Intermediate Hamiltonians for the cosh potential

In the continuum in three dimensions, H = −∇² + V(r) (ħ = 1, mass ½), with V(r) = 8 cosh(r). Bound the lowest level E with ℓ = 0 and with ℓ = 1, by splitting off a solvable harmonic Hamiltonian H₀ and projecting the rest on N functions. Errors, in brackets, are relative to the kinetic energy.

Bounds are rounded outwards (lower ones down, upper ones up). Errors come from the printed numbers; those marked "under" are worst cases, rounded up.

Write H = H₀ + W with W > 0. By Cauchy–Schwarz, W ≥ Σ|i⟩(B⁻¹)ᵢⱼ⟨j| for any N functions, where Bᵢⱼ = ⟨i|1/W|j⟩. Bazley takes H₀'s lowest eigenstates, so the levels are bounded below by those of an N×N matrix, but capped at the first level of H₀ that is left out. Ritz's upper bound uses ⟨i|W|j⟩ in place of B⁻¹. Integrals and eigenvalues are enclosed in interval arithmetic, and errors are measured from the middle of a validated node count's interval. The tables give that matrix's lowest eigenvalue (the lower end of its enclosure), the cap, and the resulting bounds.

For ℓ = 0, 14.29718854 < E < 14.29718855, with a kinetic energy near 3.29, and the next level is between 23.422650 and 23.422651, with a kinetic energy near 8.37. The base potential 7 + 4r² leaves W = −7 − 4r² + 8 cosh(r). H₀'s levels begin 13, 21 and 29, and its first two reduced radial functions are r e^(−r²) and (1 − 4r²/3)r e^(−r²). In the first, ⟨1/W⟩ ≈ 0.824498, whose inverse 1.21286 replaces ⟨W⟩ ≈ 1.33148. For N = 2, with normalized functions, B ≈ [[0.824498, 0.183405], [0.183405, 0.553232]] and B⁻¹ ≈ [[1.30942, −0.434093], [−0.434093, 1.95147]].
N | matrix's lowest | cap | lower | Ritz | lower, next level
1 | 14.2129 | 21 | 14.212 (2.6%) | 14.332 (1.1%) | 21.00 (29%)
2 | 14.28767 | 29 | 14.2876 (0.29%) | 14.2986 (0.043%) | 22.97 (5.4%)
3 | 14.296605 | 37 | 14.29660 (0.018%) | 14.29733 (0.0043%) | 23.407 (0.19%)
4 | 14.29718408 | 45 | 14.2971840 (0.00014%) | 14.29718896 (0.000013%) | 23.4151 (0.090%)
6 | 14.2971885163 | 61 | 14.297188516 (under 2×10⁻⁶%) | 14.297188561 (under 7×10⁻⁷%) | 23.422628 (0.00027%)

Lowering the base to 4r² − 5 makes W more nearly constant, but lowers the caps. In its lowest state, ⟨1/W⟩ ≈ 0.0751432, whose inverse 13.3079 replaces ⟨W⟩ ≈ 13.3315. For N = 2, with normalized functions, B ≈ [[0.075143218, 0.0027333979], [0.0027333979, 0.068996507]] and B⁻¹ ≈ [[13.327126, −0.52797367], [−0.52797367, 14.514404]].
N | matrix's lowest | cap | lower | Ritz | lower, next level
1 | 14.3079 | 9 | 9.00 (161%) | 14.332 (1.1%) | 9.0 (172%)
2 | 14.296884 | 17 | 14.29688 (0.0094%) | 14.2986 (0.043%) | 17.00 (77%)
3 | 14.2971163 | 25 | 14.297116 (0.0022%) | 14.29733 (0.0043%) | 23.42176 (0.011%)
4 | 14.297188033 | 33 | 14.29718803 (0.000016%) | 14.29718896 (0.000013%) | 23.42180 (0.010%)
The cap sets the lower bound on E at N = 1.
The lowered base gives the better lower bound on E at N = 2, 3 and 4.

For ℓ = 1, 18.67995385 < E < 18.67995387, with a kinetic energy near 5.66, and the next level is between 28.21436 and 28.21437, with a kinetic energy near 11.1. With the base 7 + 4r², H₀'s levels begin 17, 25 and 33, and its first two reduced radial functions are r²e^(−r²) and (1 − 4r²/5)r²e^(−r²). In the first, ⟨1/W⟩ ≈ 0.674748, whose inverse 1.48203 replaces ⟨W⟩ ≈ 1.78664. For N = 2, with normalized functions, B ≈ [[0.6747484, 0.2189186], [0.2189186, 0.4769527]] and B⁻¹ ≈ [[1.74135, −0.799271], [−0.799271, 2.46351]].
N | matrix's lowest | cap | lower | Ritz | lower, next level
1 | 18.482 | 25 | 18.48 (3.5%) | 18.79 (1.9%) | 25.0 (29%)
2 | 18.6687 | 33 | 18.668 (0.21%) | 18.6814 (0.026%) | 27.53 (6.2%)
3 | 18.67798 | 41 | 18.6779 (0.036%) | 18.68043 (0.0084%) | 28.200 (0.13%)
4 | 18.67994557 | 49 | 18.6799455 (0.00015%) | 18.6799590 (0.000091%) | 28.200 (0.13%)
6 | 18.6799535295 | 65 | 18.67995352 (6.0×10⁻⁶%) | 18.67995398 (2.1×10⁻⁶%) | 28.214340 (under 0.0003%)

Lowering the base to 4r² − 5 makes W more nearly constant, but lowers the caps. In its lowest state, ⟨1/W⟩ ≈ 0.0729114, whose inverse 13.7153 replaces ⟨W⟩ ≈ 13.7866. For N = 2, with normalized functions, B ≈ [[0.072911408, 0.0045932815], [0.0045932815, 0.065301996]] and B⁻¹ ≈ [[13.776321, −0.96901356], [−0.96901356, 15.381627]].
N | matrix's lowest | cap | lower | Ritz | lower, next level
1 | 18.7153 | 13 | 13.00 (100%) | 18.79 (1.9%) | 13.0 (137%)
2 | 18.679539 | 21 | 18.67953 (0.0075%) | 18.6814 (0.026%) | 21.0 (65%)
3 | 18.679716 | 29 | 18.67971 (0.0043%) | 18.68043 (0.0084%) | 28.2128 (0.014%)
4 | 18.67995106 | 37 | 18.6799510 (0.000051%) | 18.6799590 (0.000091%) | 28.2129 (0.013%)
The cap sets the lower bound on E at N = 1.
The lowered base gives the better lower bound on E at N = 2, 3 and 4.